Which types of cubic operator raise the lower bound

Example 1: dichlorine monoxide with its Cl1–O and O–Cl3 bonds stretched to 2.55 Å, in 6-31G

Dichlorine monoxide (Cl₂O, SMILES ClOCl, with its heavy atoms numbered from the left), with its Cl1–O and O–Cl3 bonds stretched from 1.69 to 2.55 Å. Its nuclei are fixed at these points, in Å:
Cl1 0 −2.148 0.262
O 0 0 −1.112
Cl3 0 2.148 0.262
We keep 20 electrons in 24 localized RHF/6-31G orbitals, and freeze 22 core electrons. Filled in Hartree–Fock: 1 = s(Cl1), 2 = p(Cl1), 3 = px(Cl1), 4 = σ(Cl1–O), 5 = s(O), 6 = px(O), 7 = σ(O–Cl3), 8 = s(Cl3), 9 = p(Cl3), 10 = px(Cl3). Empty: 11 = σ*(Cl1–O), 12 = σ*(O–Cl3). Outer (empty, and beyond the valence shells): 13–16 = s, px, py, pz on Cl1; 17–20 = s, px, py, pz on O; 21–24 = s, px, py, pz on Cl3.

H is the Hamiltonian in these orbitals, defined by its integrals rounded to doubles, and E₀ is its lowest singlet energy, in this finite basis and not the continuum. Energies are in millihartree, measured from the Hartree–Fock energy, rounded to −993.39216 hartree. Hartree–Fock means the solution that our iterations reach, which need not be the lowest. Bounds are proved, rounding errors included, and other numbers are only computed. The bounds are rounded outwards, and the windows between them come from the printed numbers, as do percentages. A solve can stop short of its optimum, usually by under 0.1 millihartree, so two solves of the same program can differ slightly.

A lower bound L comes from a semidefinite program that writes H − L as a sum of squares, plus terms that vanish at this electron number and spin. The P, Q and G conditions supply the squares O†O in which O is a sum of terms a_p a_q (P), of terms a†_p a†_q (Q), or of terms a†_p a_q and a constant (G). The T2′ condition supplies (C + u)†(C + u) + (C + v)(C + v)†, whose three-body parts cancel. Here C is a sum of cubic terms a†_p a_q a_r, and u and v are sums of single annihilators. We use the doublet part of T2′, in which C has spin ½ and is a sum of terms E_pq a_r, where E_pq = a†_p↑ a_q↑ + a†_p↓ a_q↓. The dual program minimizes the energy over one- and two-electron density matrices that give the vanishing terms a zero mean and no allowed square a negative one. No real state need have these relaxed density matrices. A square's mean is a quadratic form in its coefficients, so each condition says that this form's matrix has no negative eigenvalue. To write it, we normal-order the terms with respect to Hartree–Fock, and count distinct products of spin-orbital operators as orthonormal.

An upper bound comes from a trial state, for which we try two or more choices of orbitals and starting point, suggested by a rough solve with T2′, and keep the most promising. Apart from the bound, we compute the state's second-order perturbation correction, from a random sample of its terms if there are too many to sum.

A selected-CI trial state of about 500,000 determinants in localized orbitals gives E₀ ≤ −410.2, and second-order perturbation theory would lower its energy by 1.3. P, Q and G give E₀ ≥ −483.6, so the window between the bounds is 73.4 wide.

The whole T2′ matrix has rows for 24³ = 13824 index triples pqr. It gives E₀ ≥ −418.5, a window of 8.3. We now build it up by type, with u and v ranging over all orbitals. We sort the orbitals into classes: f = 1–10 (filled); e = 11, 12 (empty valence); o = 13–24 (outer). A pattern such as o†fo stands for the terms a†_p a_q a_r with p in o, one of q and r in f and the other in o. Each round tries adding each of several patterns, and keeps the one that gains most per new triple. We stop after 11 rounds, or sooner if we have 94% of the whole matrix's gain or fewer than three candidates.

Before trying a change, we find the lowest and the fifth-lowest eigenvalue of the enlarged T2′ matrix at the present relaxed density matrices, in thousandths. A negative eigenvalue is a violation, and any above −0.05 is shown as 0.

We consider the patterns with a class for every index. A round's candidates are those that hold under 45% of all triples and would add something, counting as one any that would add the same triples. If that makes 20 or more, we cut them down to those that would add at least 10% to our triples, or at least 2% of all triples. If there are more than twelve candidates, we make a quick estimate of the lowest eigenvalue with each, and try the seven with the lowest ratio of that to (new triples)^0.6, and four others at random.

Round 1. We try 11 of the 18 candidates.
pattern | new triples | lowest eigenvalue | fifth
f†ff | 1000 | −3.3 | −2.4
f†fe | 400 | −10.4 | −0.6
f†fo | 2400 | −3.9 | −2.0
f†ee | 40 | 0 | 0
f†oo | 1440 | −1.7 | 0
e†ff | 200 | 0 | 0
e†fe | 80 | 0 | 0
e†fo | 480 | −1.7 | −0.8
e†eo | 96 | 0 | 0
o†ff | 1200 | −2.0 | −0.4
o†fo | 2880 | −3.3 | −2.5
Gains (here and below, from the unrounded bounds), largest first: o†fo 3.1, f†fo 0.62, o†ff 0.42, f†ff 0.19, f†oo 0.18, f†fe 0.08, e†fo 0.01, f†ee 0.00, e†ff 0.00, e†fe 0.00, e†eo 0.00.
We add o†fo, which makes 2880 triples and gives E₀ ≥ −480.5, a window of 70.3.

Round 2, with o†fo. We try 11 of the 17 candidates.
pattern | new triples | lowest eigenvalue | fifth
f†ff | 1000 | −5.6 | −3.2
f†fe | 400 | −12.1 | −1.5
f†fo | 2400 | −6.7 | −1.7
f†ee | 40 | −4.4 | −0.1
f†eo | 480 | −3.1 | −0.4
e†fe | 80 | −0.8 | −0.2
e†fo | 480 | −2.6 | −1.1
e†ee | 8 | −0.1 | 0
o†ff | 1200 | −2.6 | −1.7
o†fe | 480 | −1.0 | −0.4
o†ee | 48 | −0.2 | 0
Gains, largest first: f†ff 4.4, f†fo 3.7, f†eo 2.0, o†ff 1.5, f†fe 1.2, e†fo 1.1, f†ee 0.81, o†fe 0.25, e†fe 0.16, o†ee 0.05, e†ee 0.03.
We add f†ee, which makes 2920 triples and gives E₀ ≥ −479.6, a window of 69.4.

Round 3, with o†fo and f†ee. We try 11 of the 16 candidates.
pattern | new triples | lowest eigenvalue | fifth
f†ff | 1000 | −28.6 | −3.5
f†fe | 400 | −26.3 | −3.7
f†fo | 2400 | −7.0 | −1.9
f†eo | 480 | −3.9 | −0.4
e†fe | 80 | −5.3 | −0.3
e†fo | 480 | −2.7 | −1.1
e†ee | 8 | −0.5 | 0
e†eo | 96 | −1.5 | −0.3
o†ff | 1200 | −2.7 | −1.8
o†ee | 48 | −0.2 | 0
o†eo | 576 | −2.4 | −1.3
Gains, largest first: f†ff 4.1, f†fo 4.1, f†eo 2.7, f†fe 2.5, o†ff 1.6, o†eo 1.4, e†fo 1.2, e†eo 0.34, e†fe 0.24, e†ee 0.07, o†ee 0.06.
We add e†ee, which makes 2928 triples and gives E₀ ≥ −479.6, a window of 69.4.

Round 4, with o†fo, f†ee and e†ee. We try 11 of the 15 candidates.
pattern | new triples | lowest eigenvalue | fifth
f†ff | 1000 | −28.5 | −3.7
f†fe | 400 | −27.8 | −8.3
f†fo | 2400 | −7.0 | −2.0
f†eo | 480 | −3.9 | −0.4
e†ff | 200 | −15.1 | −0.4
e†fe | 80 | −9.5 | −0.3
e†fo | 480 | −2.8 | −1.1
e†eo | 96 | −1.6 | −0.3
e†oo | 288 | −0.4 | −0.2
o†fe | 480 | −1.3 | −0.4
o†eo | 576 | −2.4 | −1.3
Gains, largest first: f†ff 4.2, f†fo 4.2, f†fe 3.0, f†eo 2.6, o†eo 1.4, e†fo 1.3, e†eo 0.35, e†oo 0.30, o†fe 0.29, e†fe 0.26, e†ff 0.15.
We add f†fe, which makes 3328 triples and gives E₀ ≥ −476.6, a window of 66.4.

Round 5, with o†fo, f†ee, e†ee and f†fe. We try 11 of the 14 candidates.
pattern | new triples | lowest eigenvalue | fifth
f†ff | 1000 | −18.1 | −7.2
f†eo | 480 | −4.6 | −1.9
f†oo | 1440 | −2.4 | −1.4
e†ff | 200 | −21.7 | −1.2
e†fe | 80 | −14.8 | −1.8
e†fo | 480 | −2.9 | −0.9
e†eo | 96 | −2.5 | −0.5
e†oo | 288 | −0.4 | −0.2
o†fe | 480 | −2.4 | −1.0
o†ee | 48 | −0.8 | −0.1
o†eo | 576 | −2.9 | −1.7
Gains, largest first: f†ff 5.8, f†eo 3.1, f†oo 2.7, o†eo 1.9, e†fo 1.5, e†fe 1.4, o†fe 0.75, e†eo 0.65, e†ff 0.56, e†oo 0.37, o†ee 0.15.
We add e†fe, which makes 3408 triples and gives E₀ ≥ −475.2, a window of 65.0.

Round 6, with o†fo, f†ee, e†ee, f†fe and e†fe. We try 11 of the 13 candidates.
pattern | new triples | lowest eigenvalue | fifth
f†ff | 1000 | −21.4 | −6.0
f†eo | 480 | −4.4 | −1.8
f†oo | 1440 | −2.4 | −1.6
e†ff | 200 | −15.1 | −1.2
e†fo | 480 | −2.7 | −0.9
e†eo | 96 | −3.3 | −0.4
e†oo | 288 | −0.5 | −0.2
o†ff | 1200 | −5.7 | −3.1
o†ee | 48 | −1.2 | −0.1
o†eo | 576 | −3.8 | −1.4
o†oo | 1728 | −3.8 | −1.5
Gains, largest first: f†ff 6.0, o†ff 4.7, f†eo 3.3, f†oo 3.0, o†eo 3.0, o†oo 2.0, e†fo 1.6, e†eo 0.85, e†ff 0.65, e†oo 0.39, o†ee 0.21.
We add e†eo, which makes 3504 triples and gives E₀ ≥ −474.3, a window of 64.1.

Round 7, with o†fo, f†ee, e†ee, f†fe, e†fe and e†eo.
pattern | new triples | lowest eigenvalue | fifth
f†ff | 1000 | −20.0 | −6.2
f†fo | 2400 | −6.7 | −3.6
f†eo | 480 | −4.6 | −1.8
f†oo | 1440 | −2.5 | −1.6
e†ff | 200 | −14.9 | −1.1
e†fo | 480 | −2.9 | −0.9
e†oo | 288 | −0.5 | −0.2
o†ff | 1200 | −5.0 | −3.2
o†fe | 480 | −2.3 | −1.0
o†ee | 48 | −1.2 | −0.2
o†eo | 576 | −4.1 | −1.4
o†oo | 1728 | −3.4 | −1.2
Gains, largest first: f†fo 6.1, f†ff 5.9, o†ff 4.5, f†eo 3.6, o†eo 3.3, f†oo 3.2, o†oo 1.8, e†fo 1.7, o†fe 0.91, e†ff 0.66, e†oo 0.43, o†ee 0.25.
We add f†eo, which makes 3984 triples and gives E₀ ≥ −470.7, a window of 60.5.

Round 8, with o†fo, f†ee, e†ee, f†fe, e†fe, e†eo and f†eo.
pattern | new triples | lowest eigenvalue | fifth
f†ff | 1000 | −20.1 | −6.4
f†fo | 2400 | −7.8 | −3.7
f†oo | 1440 | −3.0 | −1.7
e†ff | 200 | −16.7 | −0.5
e†fo | 480 | −2.3 | −1.0
e†oo | 288 | −0.7 | −0.2
o†ff | 1200 | −5.0 | −3.0
o†fe | 480 | −2.6 | −1.0
o†ee | 48 | −1.2 | −0.1
o†eo | 576 | −3.9 | −1.2
o†oo | 1728 | −3.3 | −1.2
Gains, largest first: f†fo 7.2, f†ff 5.4, o†ff 4.4, f†oo 4.0, o†eo 3.9, o†oo 1.7, e†fo 1.4, o†fe 0.94, e†oo 0.56, e†ff 0.50, o†ee 0.25.
We add o†eo, which makes 4560 triples and gives E₀ ≥ −466.9, a window of 56.7.

Round 9, with o†fo, f†ee, e†ee, f†fe, e†fe, e†eo, f†eo and o†eo.
pattern | new triples | lowest eigenvalue | fifth
f†ff | 1000 | −16.0 | −6.1
f†fo | 2400 | −7.5 | −3.1
f†oo | 1440 | −2.7 | −1.4
e†ff | 200 | −11.1 | −0.4
e†fo | 480 | −2.1 | −0.7
e†oo | 288 | −0.7 | −0.2
o†ff | 1200 | −4.8 | −3.5
o†fe | 480 | −2.6 | −1.0
o†ee | 48 | −1.4 | −0.2
o†oo | 1728 | −3.2 | −1.1
Gains, largest first: f†fo 7.8, f†ff 5.5, o†ff 4.9, f†oo 3.8, o†oo 2.1, e†fo 1.4, o†fe 1.3, e†ff 0.75, e†oo 0.51, o†ee 0.38.
We add o†ee, which makes 4608 triples and gives E₀ ≥ −466.5, a window of 56.3.

Round 10, with o†fo, f†ee, e†ee, f†fe, e†fe, e†eo, f†eo, o†eo and o†ee.
pattern | new triples | lowest eigenvalue | fifth
f†ff | 1000 | −15.7 | −6.0
f†fo | 2400 | −7.4 | −3.1
f†oo | 1440 | −2.6 | −1.3
e†ff | 200 | −11.5 | −0.5
e†fo | 480 | −2.0 | −0.7
e†oo | 288 | −0.7 | −0.2
o†ff | 1200 | −5.8 | −3.5
o†fe | 480 | −3.4 | −1.0
o†oo | 1728 | −3.1 | −1.1
Gains, largest first: f†fo 8.0, f†ff 5.7, o†ff 5.4, f†oo 3.9, o†oo 2.2, o†fe 1.9, e†fo 1.4, e†ff 0.78, e†oo 0.56.
We add f†ff, which makes 5608 triples and gives E₀ ≥ −460.8, a window of 50.6.

Round 11, with o†fo, f†ee, e†ee, f†fe, e†fe, e†eo, f†eo, o†eo, o†ee and f†ff.
pattern | new triples | lowest eigenvalue | fifth
f†fo | 2400 | −5.9 | −2.4
f†oo | 1440 | −2.8 | −1.8
e†ff | 200 | −5.4 | −1.0
e†fo | 480 | −2.2 | −0.6
e†oo | 288 | −1.0 | −0.2
o†ff | 1200 | −6.3 | −4.0
o†fe | 480 | −4.0 | −1.5
o†oo | 1728 | −3.1 | −1.2
Gains, largest first: o†ff 8.6, f†fo 7.0, f†oo 4.6, o†oo 3.3, o†fe 3.0, e†ff 1.5, e†fo 1.4, e†oo 0.78.
We add e†ff, which makes 5808 triples and gives E₀ ≥ −459.3, a window of 49.1.

So 42% of the triples gain 24.3 of the possible 65.1, or 37%.

Example 2: ZnS at 4.55 Å (singlet), in 6-31G*

The definitions and methods carry over from above, with every symbol now referring to this example.

ZnS, with its nuclei 4.55 Å apart along z. We keep 18 electrons in 38 localized RHF/6-31G* orbitals, and freeze 28 core electrons. Filled in Hartree–Fock: 1 = dyz(Zn), 2 = dz²(Zn), 3 = dxy(Zn), 4 = dxz(Zn), 5 = dx²−y²(Zn), 6 = s(Zn), 7 = s(S), 8 = px(S), 9 = py(S). Empty: 10 = pz(Zn), 11 = px(Zn), 12 = py(Zn), 13 = pz(S). Outer (empty, and beyond the valence shells): 14–29 = s, px, py, pz, dxy, dyz, dz², dxz, dx²−y², f−3, f−2, f−1, f+0, f+1, f+2, f+3 on Zn; 30–38 = s, px, py, pz, dxy, dyz, dz², dxz, dx²−y² on S.

Energies are in millihartree, measured from the Hartree–Fock energy, rounded to −2174.87353 hartree.

A selected-CI trial state of about 1 million determinants in localized orbitals gives E₀ ≤ −365.8, and second-order perturbation theory would lower its energy by 2.6. P, Q and G give E₀ ≥ −460.9, so the window between the bounds is 95.1 wide.

The whole T2′ matrix has rows for 38³ = 54872 index triples pqr. It gives E₀ ≥ −381.6, a window of 15.8. We now build it up by type, with u and v ranging over all orbitals. We sort the orbitals into classes: c = 9, 13 (most correlated, with an occupation in the trial state more than 0.3 from Hartree–Fock's); f = 1–8 (other filled); e = 10–12, 14–38 (other empty). A pattern such as e†ce stands for the terms a†_p a_q a_r with p in e, one of q and r in c and the other in e. Each round tries adding each of several patterns, and keeps the one that gains most.

We consider the patterns with a class for every index. If there are more than twelve candidates, we make a quick estimate of the lowest eigenvalue with each, and try the seven with the lowest estimates, and four others at random.

Round 1. We try 11 of the 18 candidates.
pattern | new triples | lowest eigenvalue | fifth
c†cc | 8 | 0 | 0
f†cf | 256 | 0 | 0
f†ce | 896 | 0 | 0
f†ff | 512 | −10.2 | 0
f†fe | 3584 | −2.6 | −2.4
f†ee | 6272 | −1.3 | −1.2
e†cf | 896 | 0 | 0
e†ce | 3136 | −2.6 | −1.0
e†ff | 1792 | −0.9 | −0.9
e†fe | 12544 | −5.1 | −2.8
e†ee | 21952 | −1.3 | −1.0
Gains (here and below, from the unrounded bounds), largest first: e†fe 9.1, e†ff 5.1, e†ee 0.75, e†ce 0.31, f†ee 0.26, f†ff 0.20, f†fe 0.06, c†cc 0.00, f†cf 0.00, f†ce 0.00, e†cf 0.00.
We add e†fe, which makes 12544 triples and gives E₀ ≥ −451.8, a window of 86.0.

Round 2, with e†fe. We try 11 of the 17 candidates.
pattern | new triples | lowest eigenvalue | fifth
c†ce | 224 | −6.5 | −1.1
c†fe | 896 | −2.5 | −0.4
c†ee | 1568 | −0.6 | −0.1
f†cc | 32 | −0.1 | 0
f†ce | 896 | −3.0 | −0.2
f†ff | 512 | −12.5 | −1.0
f†fe | 3584 | −3.1 | −2.8
f†ee | 6272 | −3.0 | −1.2
e†cc | 112 | −0.3 | 0
e†cf | 896 | −0.4 | −0.2
e†ce | 3136 | −7.8 | −3.8
Gains, largest first: f†ee 4.6, c†ce 4.0, f†ff 2.5, e†ce 2.3, f†fe 1.9, c†fe 1.1, f†ce 1.1, c†ee 0.34, e†cf 0.16, f†cc 0.01, e†cc 0.00.
We add f†ee, which makes 18816 triples and gives E₀ ≥ −447.3, a window of 81.5.

Round 3, with e†fe and f†ee. We try 11 of the 16 candidates.
pattern | new triples | lowest eigenvalue | fifth
c†cc | 8 | 0 | 0
c†cf | 64 | −1.1 | −0.1
c†ce | 224 | −10.3 | −0.6
c†fe | 896 | −4.0 | −0.6
c†ee | 1568 | −1.8 | −0.2
f†ce | 896 | −5.2 | −0.3
f†ff | 512 | −12.4 | −1.4
f†fe | 3584 | −4.9 | −1.7
e†cf | 896 | −0.6 | −0.2
e†ce | 3136 | −6.8 | −3.8
e†ee | 21952 | −2.8 | −0.9
Gains, largest first: c†ce 5.3, f†fe 3.8, f†ff 3.7, e†ee 3.5, e†ce 2.5, f†ce 1.6, c†fe 1.5, c†ee 0.88, c†cf 0.32, e†cf 0.16, c†cc 0.00.
We add c†ce, which makes 19040 triples and gives E₀ ≥ −442.0, a window of 76.2.

Round 4, with e†fe, f†ee and c†ce. We try 11 of the 15 candidates.
pattern | new triples | lowest eigenvalue | fifth
c†cc | 8 | −0.1 | 0
c†cf | 64 | −0.5 | −0.1
c†ff | 128 | −0.2 | −0.1
c†fe | 896 | −5.1 | −0.8
c†ee | 1568 | −3.3 | −0.4
f†ce | 896 | −6.0 | −0.6
f†ff | 512 | −16.8 | −1.4
e†cf | 896 | −0.8 | −0.3
e†ce | 3136 | −8.3 | −5.2
e†ff | 1792 | −3.6 | −0.9
e†ee | 21952 | −3.4 | −1.1
Gains, largest first: e†ff 8.0, e†ee 4.1, f†ff 3.2, e†ce 2.9, c†fe 2.3, f†ce 2.1, c†ee 1.7, e†cf 0.30, c†cf 0.10, c†cc 0.03, c†ff 0.03.
We add e†ff, which makes 20832 triples and gives E₀ ≥ −434.0, a window of 68.2.

Round 5, with e†fe, f†ee, c†ce and e†ff. We try 11 of the 14 candidates.
pattern | new triples | lowest eigenvalue | fifth
c†cc | 8 | −0.2 | 0
c†cf | 64 | −1.4 | −0.1
c†ff | 128 | −0.7 | −0.2
c†fe | 896 | −5.3 | −0.7
c†ee | 1568 | −3.3 | −0.3
f†cc | 32 | −1.8 | 0
f†cf | 256 | −6.8 | −0.6
f†ce | 896 | −6.4 | −0.7
f†ff | 512 | −16.5 | −1.5
f†fe | 3584 | −3.2 | −1.0
e†ce | 3136 | −4.1 | −1.7
Gains, largest first: f†ff 4.8, f†fe 4.0, e†ce 3.9, c†fe 2.7, f†ce 2.2, c†ee 1.9, f†cf 0.23, c†cf 0.19, c†ff 0.11, f†cc 0.07, c†cc 0.01.
We add f†ff, which makes 21344 triples and gives E₀ ≥ −429.2, a window of 63.4.

Round 6, with e†fe, f†ee, c†ce, e†ff and f†ff. We try 11 of the 13 candidates.
pattern | new triples | lowest eigenvalue | fifth
c†cc | 8 | −0.4 | 0
c†ff | 128 | −0.9 | −0.2
c†fe | 896 | −6.8 | −0.8
c†ee | 1568 | −4.4 | −0.4
f†cc | 32 | −2.7 | 0
f†cf | 256 | −2.7 | −0.9
f†ce | 896 | −8.1 | −0.7
f†fe | 3584 | −2.6 | −0.5
e†cf | 896 | −2.5 | −0.5
e†ce | 3136 | −3.4 | −1.7
e†ee | 21952 | −2.4 | −0.9
Gains, largest first: e†ee 5.1, e†ce 4.3, c†fe 3.5, f†ce 3.2, f†fe 3.1, e†cf 2.3, c†ee 2.1, f†cf 0.42, f†cc 0.36, c†ff 0.15, c†cc 0.03.
We add e†ee, which makes 43296 triples and gives E₀ ≥ −424.1, a window of 58.3.

Round 7, with e†fe, f†ee, c†ce, e†ff, f†ff and e†ee.
pattern | new triples | lowest eigenvalue | fifth
c†cc | 8 | −0.4 | 0
c†cf | 64 | −1.9 | −0.1
c†ff | 128 | −3.2 | −0.3
c†fe | 896 | −5.9 | −0.7
c†ee | 1568 | −3.4 | −0.3
f†cc | 32 | −2.2 | 0
f†cf | 256 | −2.7 | −0.8
f†ce | 896 | −8.4 | −0.8
f†fe | 3584 | −1.7 | −0.4
e†cc | 112 | −0.7 | −0.4
e†cf | 896 | −1.9 | −0.7
e†ce | 3136 | −2.7 | −1.4
Gains, largest first: e†ce 4.7, f†ce 3.7, c†fe 3.5, e†cf 3.2, c†ee 2.2, f†fe 2.0, c†ff 1.5, c†cf 1.3, f†cf 1.2, e†cc 0.68, f†cc 0.31, c†cc 0.03.
We add e†ce, which makes 46432 triples and gives E₀ ≥ −419.4, a window of 53.6.

Round 8, with e†fe, f†ee, c†ce, e†ff, f†ff, e†ee and e†ce.
pattern | new triples | lowest eigenvalue | fifth
c†cc | 8 | −0.4 | 0
c†cf | 64 | −1.7 | −0.1
c†ff | 128 | −2.0 | −0.2
c†fe | 896 | −5.8 | −0.6
c†ee | 1568 | −2.2 | −0.6
f†cc | 32 | −2.8 | 0
f†cf | 256 | −3.2 | −1.0
f†ce | 896 | −6.9 | −0.8
f†fe | 3584 | −1.7 | −0.5
e†cc | 112 | −0.7 | −0.1
e†cf | 896 | −1.9 | −0.8
Gains, largest first: f†ce 4.5, e†cf 4.2, c†fe 3.8, f†fe 2.9, c†ee 2.8, f†cf 1.4, c†cf 1.3, c†ff 0.93, f†cc 0.54, e†cc 0.47, c†cc 0.04.
We add f†ce, which makes 47328 triples and gives E₀ ≥ −414.9, a window of 49.1.

Round 9, with e†fe, f†ee, c†ce, e†ff, f†ff, e†ee, e†ce and f†ce.
pattern | new triples | lowest eigenvalue | fifth
c†cc | 8 | −0.5 | 0
c†cf | 64 | −1.5 | −0.2
c†ff | 128 | −0.4 | 0
c†fe | 896 | −7.2 | −0.5
c†ee | 1568 | −2.4 | −0.6
f†cc | 32 | −2.8 | 0
f†cf | 256 | −3.0 | −1.0
f†fe | 3584 | −1.8 | −0.5
e†cc | 112 | −0.7 | −0.1
e†cf | 896 | −1.9 | −0.8
Gains, largest first: c†fe 5.5, e†cf 4.2, f†fe 4.0, c†ee 3.4, f†cf 3.2, c†cf 0.79, e†cc 0.69, f†cc 0.58, c†ff 0.23, c†cc 0.03.
We add c†fe, which makes 48224 triples and gives E₀ ≥ −409.4, a window of 43.6.

Round 10, with e†fe, f†ee, c†ce, e†ff, f†ff, e†ee, e†ce, f†ce and c†fe.
pattern | new triples | lowest eigenvalue | fifth
c†cc | 8 | −0.2 | 0
c†cf | 64 | −1.6 | −0.1
c†ff | 128 | −1.1 | −0.1
c†ee | 1568 | −2.7 | −0.7
f†cc | 32 | −1.8 | 0
f†cf | 256 | −2.2 | −0.8
f†fe | 3584 | −2.4 | −0.5
e†cc | 112 | −0.8 | −0.1
e†cf | 896 | −1.9 | −0.7
Gains, largest first: e†cf 4.3, c†ee 4.1, f†fe 3.7, f†cf 1.6, c†cf 0.96, e†cc 0.71, f†cc 0.47, c†ff 0.33, c†cc 0.03.
We add e†cf, which makes 49120 triples and gives E₀ ≥ −405.0, a window of 39.2.

Round 11, with e†fe, f†ee, c†ce, e†ff, f†ff, e†ee, e†ce, f†ce, c†fe and e†cf.
pattern | new triples | lowest eigenvalue | fifth
c†cc | 8 | −0.3 | 0
c†cf | 64 | −2.1 | −0.1
c†ff | 128 | −2.0 | −0.1
c†ee | 1568 | −2.2 | −0.5
f†cc | 32 | −1.4 | 0
f†cf | 256 | −2.5 | −0.8
f†fe | 3584 | −1.8 | −0.8
e†cc | 112 | −1.8 | −0.5
Gains, largest first: f†fe 4.4, f†cf 3.0, c†ee 2.9, e†cc 2.5, c†cf 1.5, c†ff 1.2, f†cc 0.47, c†cc 0.07.
We add f†fe, which makes 52704 triples and gives E₀ ≥ −400.6, a window of 34.8.

So 96% of the triples gain 60.3 of the possible 79.3, or 76%.